BH₅⁹⁺ as a pentagonal pyramid: a lower bound from the local energy of a combination of Slater functions

An electron moves around these fixed nuclei, with positions (x, y, z) in bohr:
  1: charge 5 at (0, 0, 0.017)
  2: charge 1 at (0.681, 0, −0.423)
  3: charge 1 at (0.21, 0.647, −0.423)
  4: charge 1 at (−0.551, 0.4, −0.423)
  5: charge 1 at (−0.551, −0.4, −0.423)
  6: charge 1 at (0.21, −0.647, −0.423)
E is the ground-state energy. In atomic units, without the constant repulsion between the nuclei, H = −∇²/2 + V, where V is the sum over the nuclei of −(charge)/(distance from the nucleus). Write Δ for ∇².
A variational calculation with many Gaussians gives E ≈ −18.719 (computed). The task is to prove a lower bound without a basis set.

Terms that are alike share a coefficient, and are written as sums:
  Σ is over all the nuclei
  Σ_A is over nucleus 1
  Σ_B is over nuclei 2, 3, 4, 5 and 6
  Σ_K is over the pairs (1, 2), (1, 3), (1, 4), (1, 5) and (1, 6), 0.81 apart
  Σ_L is over the pairs (2, 3), (2, 6), (3, 4), (4, 5) and (5, 6), 0.80 apart
  Σ_T is over the triples (1, 2, 3), (1, 2, 6), (1, 3, 4), (1, 4, 5) and (1, 5, 6)
Inside a sum, a, b and d are the electron's distances from the first, second and third nucleus. So |∇a| = 1 and Δa = 2/a, and c = ∇a·∇b is the cosine of the angle between the directions to the two nuclei. Also r² = x² + y² + z².

For a positive function P, which may have cusps but no kink across a surface, the local energy of φ = P is
  W = Hφ/φ = V − ΔP/(2P).
For any state ψ, integration by parts gives ⟨ψ|H − W|ψ⟩ = ∫|∇ψ − ψ∇φ/φ|²/2 ≥ 0, so E ≥ inf W (Barta's inequality). If P is a linear combination of fixed functions, W ≥ a given bound is one linear constraint on the coefficients for each point, so the best bound comes from linear programs, and needs no integrals. Only a few constraints are active. Adding a multiple of f to P changes W at the rate ((V − W)f − Δf/2)/P. The sum of these rates, weighted by the active constraints' Lagrange multipliers, is the rate at which the best bound starts to change, so it gives the coefficient's sign. The exception is an f that outgrows P far away, as a negative coefficient would then make P negative. Limits are for ε → 0⁺. Where W diverges, the constraint is that its leading coefficient is not negative, and the rates are those of that coefficient. The rates use the printed coefficients. Multipliers and optimized values are only computed. The multipliers add up to 1, apart from those where W diverges, and negligible ones are left out. “Proved” means that P > 0 and W ≥ the bound were verified for all configurations by interval arithmetic on boxes, with 1/r as a coordinate far away, and with each pole bounded through its coefficient. Proved bounds are rounded down, and the gaps and their percentages come from the bounds and E as printed.

Far away, W tends to −k²/2 if P falls off as exp(−kr), so the bound can only approach E if k ≤ √(−2E) ≈ 6.12. Start with equal orbitals on all the nuclei, P = Σ(exp(−5.9a)). At a nucleus, W has a pole with coefficient 5.9/P minus the charge. For one nucleus of each kind:
  nucleus 1: P ≈ 1.042, coefficient 0.662
  nucleus 2: P ≈ 1.027, coefficient 4.745
No pole is negative, and E ≥ −25.5 is proved, which leaves a gap of 6.8 to the computed E. W is lowest at (0, 0, −0.35), 0.37 from nucleus 1, which is constraint (1).

Each new term comes from a scan of simple ones, with exponents and constants sized from the variational calculation. Every candidate in turn is added, with all the coefficients roughly optimized, and is set aside if that fails or makes them very large. One of the rest is picked by how close its bound comes to the computed E, with a penalty for a long formula. The other candidates shown are sampled afterwards, favouring those that gain, but leaving out any that beat it or nearly tie. Pairs of the candidates shown are tried too, though some may be skipped. A pair is kept only if it looks clearly better than those tried that include the term picked and have no tiny coefficient. The search also tries dropping a term that it added earlier. These tries are reported only when they are adopted.

Round 1. About 80 candidates are tried for a term βf, including these:
  f = Σ_K(exp(−4.72a − 1.18b)), Δf = Σ_K((−9.44/a − 2.36/b + 1.3924(17 + 8c)) exp(−4.72a − 1.18b)).
  f = Σ_L(ab exp(−5a − 5b)), Δf = Σ_L((2a/b + 2b/a − 10a(2 + c) − 10b(2 + c) + 2c + 50ab(1 + c)) exp(−5a − 5b)).
  f = Σ_K((a² − b²) exp(−10a)), Δf = Σ_K((−60a + 20b²/a + 100a² − 100b² + 40bc) exp(−10a)).
  f = Σ_K(exp(−2.95a − 2.95b)), Δf = Σ_K((−5.9/a − 5.9/b + 17.405(1 + c)) exp(−2.95a − 2.95b)).
With all the coefficients optimized again:
  f | rate at (1) | best β | bound
  Σ_K(exp(−4.72a − 1.18b)) | 15 | 1.3 | −21.2
  Σ_L(ab exp(−5a − 5b)) | 0.0067 | no gain (meaning under about 1% of what is left to gain)
  Σ_K((a² − b²) exp(−10a)) | 9.3 | 0.042 | −25.1
  Σ_K(exp(−2.95a − 2.95b)) | 10 | 0.62 | −22.1
Keep Σ_K(exp(−4.72a − 1.18b)), so that P = Σ(exp(−5.9a)) + β Σ_K(exp(−4.72a − 1.18b)).
With β = 1.27, E ≥ −21.3 is proved, which leaves a gap of 2.6.
At the optimum, the active constraints are:
  (1) (0, 0, −0.71), 0.73 from nucleus 1: multiplier 1
  (2) (ε, 0, 0.017), on nucleus 1: the coefficient of 1/ε in W, multiplier 4.4

Round 2. About 80 candidates are tried for a term γf, including these:
  f = Σ_K((a² − b²) exp(−10a)).
  f = Σ_K(b exp(−5.9a)), Δf = Σ_K((2/b − 11.8b/a + 34.81b − 11.8c) exp(−5.9a)). It outgrows P far away, so γ ≥ 0.
  f = Σ_B(exp(−5.9a)), Δf = Σ_B((34.81 − 11.8/a) exp(−5.9a)).
  f = Σ_K(a exp(−5.9b)), Δf = Σ_K((2/a − 11.8a/b + 34.81a − 11.8c) exp(−5.9b)). It outgrows P far away, so γ ≥ 0.
  f = Σ_A(exp(−5.9a)), Δf = Σ_A((34.81 − 11.8/a) exp(−5.9a)).
  f = Σ_K(exp(−2.95a − 2.95b)/(a + b)), Δf = Σ_K((−5.9/(a(a + b)) − 5.9/(b(a + b)) + 17.405(1 + c)/(a + b) − 2/(a(a + b)²) − 2/(b(a + b)²) + 11.8(1 + c)/(a + b)² + 4(1 + c)/(a + b)³) exp(−2.95a − 2.95b)).
With all the coefficients optimized again:
  f | rates at (1), (2) | weighted sum | best γ | bound
  Σ_K((a² − b²) exp(−10a)) | 0.20, −4.7 | −20 | −0.076 | −20.83
  Σ_K(b exp(−5.9a)) | −0.14, 1.0 | 4.3 | 4.1 | −20.05
  Σ_B(exp(−5.9a)) | −0.72, −0.060 | −0.98 | −0.95 | −20.35
  Σ_K(a exp(−5.9b)) | −0.17, −0.012 | −0.22 | no gain
  Σ_A(exp(−5.9a)) | −0.14, 0.26 | 1.0 | 21 | −20.35
  Σ_K(exp(−2.95a − 2.95b)/(a + b)) | −0.41, −0.13 | −0.98 | −0.45 | −20.78
Keep Σ_K(b exp(−5.9a)), so that P = Σ(exp(−5.9a)) + β Σ_K(exp(−4.72a − 1.18b)) + γ Σ_K(b exp(−5.9a)).
With γ = 4 and β = 20, E ≥ −20.08 is proved, which leaves a gap of 1.4.
At the optimum, the active constraint is:
  (1) (−0.11, 0.34, −0.83), 0.60 from nuclei 3 and 4: multiplier 1

Round 3. So far k = 5.9. Try other values in P = Σ(exp(−ka)) + β Σ_K(exp(−0.8ka − 0.2kb)) + γ Σ_K(b exp(−ka)), optimizing the coefficients for each:
  k = 4.4: set aside (meaning that the optimization failed, or made a coefficient far larger)
  k = 4.8: set aside
  k = 5.3: set aside
  k = 5.7: −19.44
  k = 5.9: −20.05
  k = 6.1: −20.86
Keep k = 5.7, so that P = Σ(exp(−5.7a)) + β Σ_K(exp(−4.56a − 1.14b)) + γ Σ_K(b exp(−5.7a)).
With γ = 6 and β = 19.8, E ≥ −19.45 is proved, which leaves a gap of 0.73.
At the optimum, the active constraint is:
  (1) (−0.11, 0.34, −0.62), 0.49 from nuclei 3 and 4: multiplier 1

Round 4. About 80 candidates are tried for a term δf, including these:
  f = Σ_L((a + b) exp(−2.85a − 2.85b)), Δf = Σ_L((2/a − 5.7(a + b)/a + 2/b − 5.7(a + b)/b − 11.4(1 + c) + 16.245(1 + c)(a + b)) exp(−2.85a − 2.85b)).
  f = Σ_L((a − b)² exp(−2.85a − 2.85b)), Δf = Σ_L((4(a − b)/a − 5.7(a − b)²/a − 4(a − b)/b − 5.7(a − b)²/b + 4(1 − c) + 16.245(1 + c)(a − b)²) exp(−2.85a − 2.85b)).
  f = Σ_K(exp(−5.7a − 2.85b)), Δf = Σ_K((−11.4/a − 5.7/b + 8.1225(5 + 4c)) exp(−5.7a − 2.85b)).
One more from the sample is left out, because its weighted sum of rates is unreliable.
With all the coefficients optimized again:
  f | rate at (1) | best δ | bound
  Σ_L((a + b) exp(−2.85a − 2.85b)) | 0.52 | 2.4 | −19.22
  Σ_L((a − b)² exp(−2.85a − 2.85b)) | −0.085 | −5.2 | −19.15
  Σ_K(exp(−5.7a − 2.85b)) | −0.036 | −2.2 | −19.40
Keep Σ_L((a − b)² exp(−2.85a − 2.85b)), so that P = Σ(exp(−5.7a)) + β Σ_K(exp(−4.56a − 1.14b)) + γ Σ_K(b exp(−5.7a)) + δ Σ_L((a − b)² exp(−2.85a − 2.85b)).
With δ = −5.2, γ = 1.2 and β = 4.3, E ≥ −19.16 is proved, which leaves a gap of 0.44.
At the optimum, the active constraints are:
  (1) (0, 0, −0.42), 0.44 from nucleus 1: multiplier 0.75
  (2) (0, 0, 0.06), 0.043 from nucleus 1: multiplier 0.11
  (3) (0, 0, −0.03), 0.047 from nucleus 1: multiplier 0.08
  (4) (0.15, 0.47, −0.38), 0.19 from nucleus 3: multiplier 0.06

Round 5. About 80 candidates are tried for a term ηf, including these:
  f = Σ_K((a − b) exp(−5.7a)), Δf = Σ_K((2/a − 11.4(a − b)/a − 2/b + 11.4(c − 1) + 32.49(a − b)) exp(−5.7a)).
  f = Σ_A(a² exp(−5.7a)), Δf = Σ_A((6 − 34.2a + 32.49a²) exp(−5.7a)). It outgrows P far away, so on its own it needs η ≥ 0.
  f = exp(−10√(0.2 + r²)), Δf = (100r²/(0.2 + r²) + 10r²/((0.2 + r²)√(0.2 + r²)) − 30/√(0.2 + r²)) exp(−10√(0.2 + r²)).
  f = Σ_A(exp(−10a)), Δf = Σ_A((100 − 20/a) exp(−10a)).
  f = Σ_T(exp(−1.9a − 1.9b − 1.9d)).
  f = Σ_K(ab exp(−5a − 5b)), Δf = Σ_K((2a/b + 2b/a − 10a(2 + c) − 10b(2 + c) + 2c + 50ab(1 + c)) exp(−5a − 5b)).
With all the coefficients optimized again:
  f | rates at (1), (2), (3), (4) | weighted sum | best η | bound
  Σ_K((a − b) exp(−5.7a)) | 1.2, −10, −6.6, 0.91 | −0.67 | −0.17 | −19.11
  Σ_A(a² exp(−5.7a)) | 0.064, −0.17, −0.16, 0.060 | 0.020 | no gain
  exp(−10√(0.2 + r²)) | −0.0028, −0.067, −0.059, −0.0091 | −0.015 | −22 | −19.06
  Σ_A(exp(−10a)) | −0.18, 4.5, 3.8, −0.069 | 0.66 | 0.26 | −19.11
  Σ_T(exp(−1.9a − 1.9b − 1.9d)) | 0.33, −1.1, −1.0, 1.9 | 0.16 | no gain
  Σ_K(ab exp(−5a − 5b)) | 0.0166, −0.0743, −0.0941, 0.0274 | −0.0016 | no gain
Some of their pairs, including the one that looked best, as ηf + ζg:
  f | g | best η, ζ | bound
  exp(−10√(0.2 + r²)) | Σ_T(exp(−1.9a − 1.9b − 1.9d)) | −26, 0.14 | −19.06
  Σ_K((a − b) exp(−5.7a)) | Σ_T(exp(−1.9a − 1.9b − 1.9d)) | −3.8, 7.2 | −19.00
  Σ_K((a − b) exp(−5.7a)) | Σ_A(a² exp(−5.7a)) | −0.66, 5.5 | −19.07
  Σ_K((a − b) exp(−5.7a)) | exp(−10√(0.2 + r²)) | −0.080, −20 | −19.06
Keep Σ_K((a − b) exp(−5.7a)) and Σ_T(exp(−1.9a − 1.9b − 1.9d)), so that P = Σ(exp(−5.7a)) + β Σ_K(exp(−4.56a − 1.14b)) + γ Σ_K(b exp(−5.7a)) + δ Σ_L((a − b)² exp(−2.85a − 2.85b)) + η Σ_K((a − b) exp(−5.7a)) + ζ Σ_T(exp(−1.9a − 1.9b − 1.9d)).
With ζ = 7, η = −4, δ = −4.8, γ = 9 and β = 46.3, E ≥ −19.01 is proved, which leaves a gap of 0.29.
At the optimum, the active constraints are:
  (1) (0, 0, −0.56), 0.58 from nucleus 1: multiplier 0.992
  (2) (0.2, 0.62, −0.57), 0.15 from nucleus 3: multiplier 0.008

Round 6. The term Σ_L((a − b)² exp(−2.85a − 2.85b)) now adds little, as the others alone can reach −18.999.
Drop it, so that P = Σ(exp(−5.7a)) + β Σ_K(exp(−4.56a − 1.14b)) + γ Σ_K(b exp(−5.7a)) + η Σ_K((a − b) exp(−5.7a)) + ζ Σ_T(exp(−1.9a − 1.9b − 1.9d)).
With ζ = 26, η = −13, γ = 34 and β = 166, E ≥ −19.01 is proved, which leaves a gap of 0.29.
At the optimum, the active constraint is:
  (1) (−0.07, 0, 0.14), 0.14 from nucleus 1: multiplier 1

Round 7. About 70 candidates are tried for a term δf, including these:
  f = Σ_L((a − b)² exp(−2.85a − 2.85b)).
  f = Σ_K(exp(−2.85a − 2.85b)), Δf = Σ_K((−5.7/a − 5.7/b + 16.245(1 + c)) exp(−2.85a − 2.85b)).
  f = Σ_K(exp(−1.14a − 4.56b)), Δf = Σ_K((−2.28/a − 9.12/b + 1.2996(17 + 8c)) exp(−1.14a − 4.56b)).
  f = Σ_K(exp(−5.7a − 2.85b)).
  f = Σ_L(exp(−5.7b)/(0.3 + a) + exp(−5.7a)/(0.3 + b)), Δf = Σ_L((−11.4/(a(0.3 + b)) + 32.49/(0.3 + b) − 2/(b(0.3 + b)²) + 11.4c/(0.3 + b)² + 2/(0.3 + b)³) exp(−5.7a) + (−11.4/(b(0.3 + a)) + 32.49/(0.3 + a) − 2/(a(0.3 + a)²) + 11.4c/(0.3 + a)² + 2/(0.3 + a)³) exp(−5.7b)).
  f = Σ_K(exp(−2.85a − 2.85b)/(a + b)), Δf = Σ_K((−5.7/(a(a + b)) − 5.7/(b(a + b)) + 16.245(1 + c)/(a + b) − 2/(a(a + b)²) − 2/(b(a + b)²) + 11.4(1 + c)/(a + b)² + 4(1 + c)/(a + b)³) exp(−2.85a − 2.85b)).
  f = Σ_K(exp(−5a − 5b)), Δf = Σ_K((−10/a − 10/b + 50 + 50c) exp(−5a − 5b)).
The rates are left out, because not all their weighted sums are reliable.
With all the coefficients optimized again:
  f | best δ | bound
  Σ_L((a − b)² exp(−2.85a − 2.85b)) | no gain
  Σ_K(exp(−2.85a − 2.85b)) | −12 | −18.949
  Σ_K(exp(−1.14a − 4.56b)) | −1.9 | −18.973
  Σ_K(exp(−5.7a − 2.85b)) | −22 | −18.910
  Σ_L(exp(−5.7b)/(0.3 + a) + exp(−5.7a)/(0.3 + b)) | −0.44 | −18.987
  Σ_K(exp(−2.85a − 2.85b)/(a + b)) | −2.6 | −18.937
  Σ_K(exp(−5a − 5b)) | −12 | −18.939
Keep Σ_K(exp(−5.7a − 2.85b)), so that P = Σ(exp(−5.7a)) + β Σ_K(exp(−4.56a − 1.14b)) + γ Σ_K(b exp(−5.7a)) + η Σ_K((a − b) exp(−5.7a)) + ζ Σ_T(exp(−1.9a − 1.9b − 1.9d)) + δ Σ_K(exp(−5.7a − 2.85b)).
With δ = −20, ζ = 2, η = −6.3, γ = 2 and β = 44.2, E ≥ −18.916 is proved, which leaves a gap of 0.20.
At the optimum, the active constraints are:
  (1) (0, 0, −0.12), 0.14 from nucleus 1: multiplier 0.94
  (2) (0.15, 0.45, −0.36), 0.22 from nucleus 3: multiplier 0.06

Round 8. About 70 candidates are tried for a term κf, including these:
  f = Σ_K((a² − b²) exp(−10a)).
  f = Σ_K(exp(−2.85a − 2.85b)/(a + b)).
  f = Σ_A(a² exp(−20a)), Δf = Σ_A((6 − 120a + 400a²) exp(−20a)).
One more from the sample is left out, because its weighted sum of rates is unreliable.
With all the coefficients optimized again:
  f | rates at (1), (2) | weighted sum | best κ | bound
  Σ_K((a² − b²) exp(−10a)) | 0.21, 0.028 | 0.20 | 1.9 | −18.821
  Σ_K(exp(−2.85a − 2.85b)/(a + b)) | −0.00037, 0.41 | 0.024 | no gain
  Σ_A(a² exp(−20a)) | 0.0011, −0.000032 | 0.0010 | 110 | −18.873
Keep Σ_K((a² − b²) exp(−10a)), so that P = Σ(exp(−5.7a)) + β Σ_K(exp(−4.56a − 1.14b)) + γ Σ_K(b exp(−5.7a)) + η Σ_K((a − b) exp(−5.7a)) + ζ Σ_T(exp(−1.9a − 1.9b − 1.9d)) + δ Σ_K(exp(−5.7a − 2.85b)) + κ Σ_K((a² − b²) exp(−10a)).
With κ = 2, δ = −34, ζ = 6, η = −13.56, γ = 1.1 and β = 69.4, E ≥ −18.824 is proved, which leaves a gap of 0.11.

So far, P = Σ(exp(−5.7a)) + 69.4 Σ_K(exp(−4.56a − 1.14b)) + 1.1 Σ_K(b exp(−5.7a)) − 13.56 Σ_K((a − b) exp(−5.7a)) + 6 Σ_T(exp(−1.9a − 1.9b − 1.9d)) − 34 Σ_K(exp(−5.7a − 2.85b)) + 2 Σ_K((a² − b²) exp(−10a))
gives E ≥ −18.824. The gap is 0.56% of the binding energy, −E.

The search went further. Those steps are left out, as each gained little or was not proved, but they did lead to a better bound. The best one proved is E ≥ −18.817, which leaves a gap of 0.098, and comes from
  P = Σ(exp(−5.7a)) + 65.9 Σ_K(exp(−4.56a − 1.14b)) + 3.5 Σ_K(b exp(−5.7a)) − 10.2 Σ_K((a − b) exp(−5.7a)) + 5.3 Σ_T(exp(−1.9a − 1.9b − 1.9d)) − 30 Σ_K(exp(−5.7a − 2.85b)) + 0.9 Σ_K((a² − b²) exp(−10a)) + 6 exp(−10√(0.05 + r²)).